Borromean windows of AABC and its parts, in Gaussian wells

Particles move in the three-dimensional continuum at zero total momentum, with H = Σkᵢpᵢ² + gΣxᵢⱼ v(rᵢⱼ), p = −i∇ and v(r) = −exp(−r²). Here k = ħ²/2m is 1/10 for A, 1/10 for B and 1 for C, and x is 0 for AA, 1 for AB, 5.5 for AC and 5.5 for BC. Like particles are bosons. For AAB, AAC, ABC and AABC, numbered as written, bound the critical g above which H has negative spectrum. Which can be bound while none of their parts is?

Bounds are rounded outwards (lower ones down, upper ones up), which can only narrow a proved window. The table's ratios come from the printed bounds, and are also rounded outwards.

Counting nodes at zero energy shows that p² + gv first binds at g₀ ∈ [2.684, 2.6841]. So a pair binds at g₀(kᵢ + kⱼ)/x, which is in [0.536, 0.537] for AB, [0.536, 0.537] for AC and [0.536, 0.537] for BC.
If the kinetic energy T is at least Σaᵢⱼpᵢⱼ², with each pᵢⱼ conjugate to rᵢⱼ, then H ≥ 0 for g ≤ g₀ min(a/x). The naive shares (kᵢ + kⱼ)/(number of bodies − 1) drop each pair's overall motion, and Hall and Post's (kᵢ + kⱼ)(mᵢ + mⱼ)/Σm do not. Better still, take a simplex with squared edges Dᵢⱼ, put (Dⱼₗ − Dᵢₗ)/2Dᵢⱼ of each spectator's pₗ into pᵢⱼ, match T whenever pᵢ = −pⱼ and the rest vanish, and tune D until a is nearly proportional to x. Shares and their equations are exact rationals, used unrounded, and decimals of a/x are rounded down. In the other direction, a trial state has negative energy above g = ⟨T⟩/⟨−Σxv⟩.

AAB. For AB, the naive a/x = 1/10 gives 0.268, and Hall and Post's 2/15 gives 0.357. Edges D₁₂ = 38 and D₁₃ = 26 give p₁₂ = (p₁ − p₂)/2 and p₁₃ = (p₁ − p₃)/2 − (3/13)p₂. Matching needs
a₁₂ + (361/338) a₁₃ = 1/5
(1/4) a₁₂ + (725/676) a₁₃ = 1/5
so T = (2/1815) p₁₂² + (338/1815) (p₁₃² + p₂₃²). Now a/x ≥ 0.1862, and nothing binds up to 0.499. A Gaussian with ⟨r²⟩ ≈ (4.39, 3.00) has ⟨T⟩ ≤ 0.2800 and ⟨Σxv⟩ ≤ −0.3849, so its energy is negative from g = 0.728.

AAC. For AC, the naive a/x = 1/10 gives 0.268, and Hall and Post's 0.1047 gives 0.281. Edges D₁₂ = 10 and D₁₃ = 14 give p₁₂ = (p₁ − p₂)/2 and p₁₃ = (p₁ − p₃)/2 + (1/7)p₂. Matching needs
a₁₂ + (25/98) a₁₃ = 0.2
(1/4) a₁₂ + 1.4133 a₁₃ ≈ 1.1
so T ≈ 0.001512 p₁₂² + 0.7781 (p₁₃² + p₂₃²). Now a/x ≥ 0.1414, and nothing binds up to 0.379. A Gaussian with ⟨r²⟩ ≈ (2.15, 3.00) has ⟨T⟩ ≤ 1.169 and ⟨Σxv⟩ ≤ −2.116, so its energy is negative from g = 0.553.

ABC. For AB, AC and BC, the naive a/x = (1/10, 1/10, 1/10) gives 0.268, and Hall and Post's (4/21, 0.1047, 0.1047) gives 0.281. Edges D₁₂ = 10, D₁₃ = 21 and D₂₃ = 21 give p₁₂ = (p₁ − p₂)/2, p₁₃ = (p₁ − p₃)/2 + (11/42)p₂ and p₂₃ = (p₂ − p₃)/2 + (11/42)p₁. Matching needs
a₁₂ + 0.0567 a₁₃ + 0.0567 a₂₃ ≈ 0.2
(1/4) a₁₂ + a₁₃ + 0.5805 a₂₃ ≈ 1.1
(1/4) a₁₂ + 0.5805 a₁₃ + a₂₃ ≈ 1.1
so T ≈ 0.1233 p₁₂² + 0.6765 p₁₃² + 0.6765 p₂₃². Now a/x ≥ (0.1233, 0.1229, 0.1229), and nothing binds up to 0.329. A Gaussian with ⟨r²⟩ ≈ (1.78, 3.28, 3.28) has ⟨T⟩ ≤ 1.085 and ⟨Σxv⟩ ≤ −2.240, so its energy is negative from g = 0.485.

AABC. For AB, AC and BC, the naive a/x = (1/15, 1/15, 1/15) gives 0.178, and Hall and Post's (4/31, 0.07096, 0.07096) gives 0.190. Edges D₁₂ = 68, D₁₃ = 55, D₁₄ = 100 and D₃₄ = 94 give p₁₂ = (p₁ − p₂)/2, p₁₃ = (p₁ − p₃)/2 − (13/110)p₂ − (3/55)p₄, p₁₄ = (p₁ − p₄)/2 + (4/25)p₂ + (39/200)p₃ and p₃₄ = (p₃ − p₄)/2 + (45/188)(p₁ + p₂). Matching needs
a₁₂ + 0.7643 a₁₃ + 0.2312 a₁₄ ≈ 0.2
(1/4) a₁₂ + 1.1458 a₁₃ + 0.0943 a₁₄ + 0.0679 a₃₄ ≈ 0.2
(1/4) a₁₂ + 0.3116 a₁₃ + 1.4356 a₁₄ + 0.5467 a₃₄ ≈ 1.1
0.3969 a₁₃ + 0.9661 a₁₄ + a₃₄ ≈ 1.1
so T ≈ 0.0003706 p₁₂² + 0.09809 (p₁₃² + p₂₃²) + 0.5392 (p₁₄² + p₂₄²) + 0.5402 p₃₄². Now a/x ≥ (0.09809, 0.09803, 0.09821), and nothing binds up to 0.263. A Gaussian with ⟨r²⟩ ≈ (2.37, 1.98, 3.33, 3.16) has ⟨T⟩ ≤ 1.338 and ⟨Σxv⟩ ≤ −3.472, so its energy is negative from g = 0.386.

Sums of correlated Gaussians (their number and time in brackets) give upper bounds. The last column is the critical g relative to the g at which one of the cluster's pairs first binds, so it is at most 1.
cluster | critical g ≥ | ≤, small basis | ≤, large basis | ratio
AAB | 0.499 | 0.538 (8, 0.1 s) | 0.533 (32, 1 s) | [0.929, 0.995]
AAC | 0.379 | 0.450 (8, 0.1 s) | 0.449 (32, 1.0 s) | [0.705, 0.838]
ABC | 0.329 | 0.397 (8, 0.1 s) | 0.394 (32, 0.5 s) | [0.612, 0.736]
AABC | 0.263 | 0.332 (10, 0.3 s) | 0.331 (48, 4.2 s) | [0.489, 0.618]
AAB is bound with no bound part for 0.533 < g ≤ 0.536. AAC is bound with no bound part for 0.449 < g ≤ 0.536. ABC is bound with no bound part for 0.394 < g ≤ 0.536. AABC has negative spectrum before any pair does, but ABC is only excluded up to 0.329, so which of them binds first is undecided.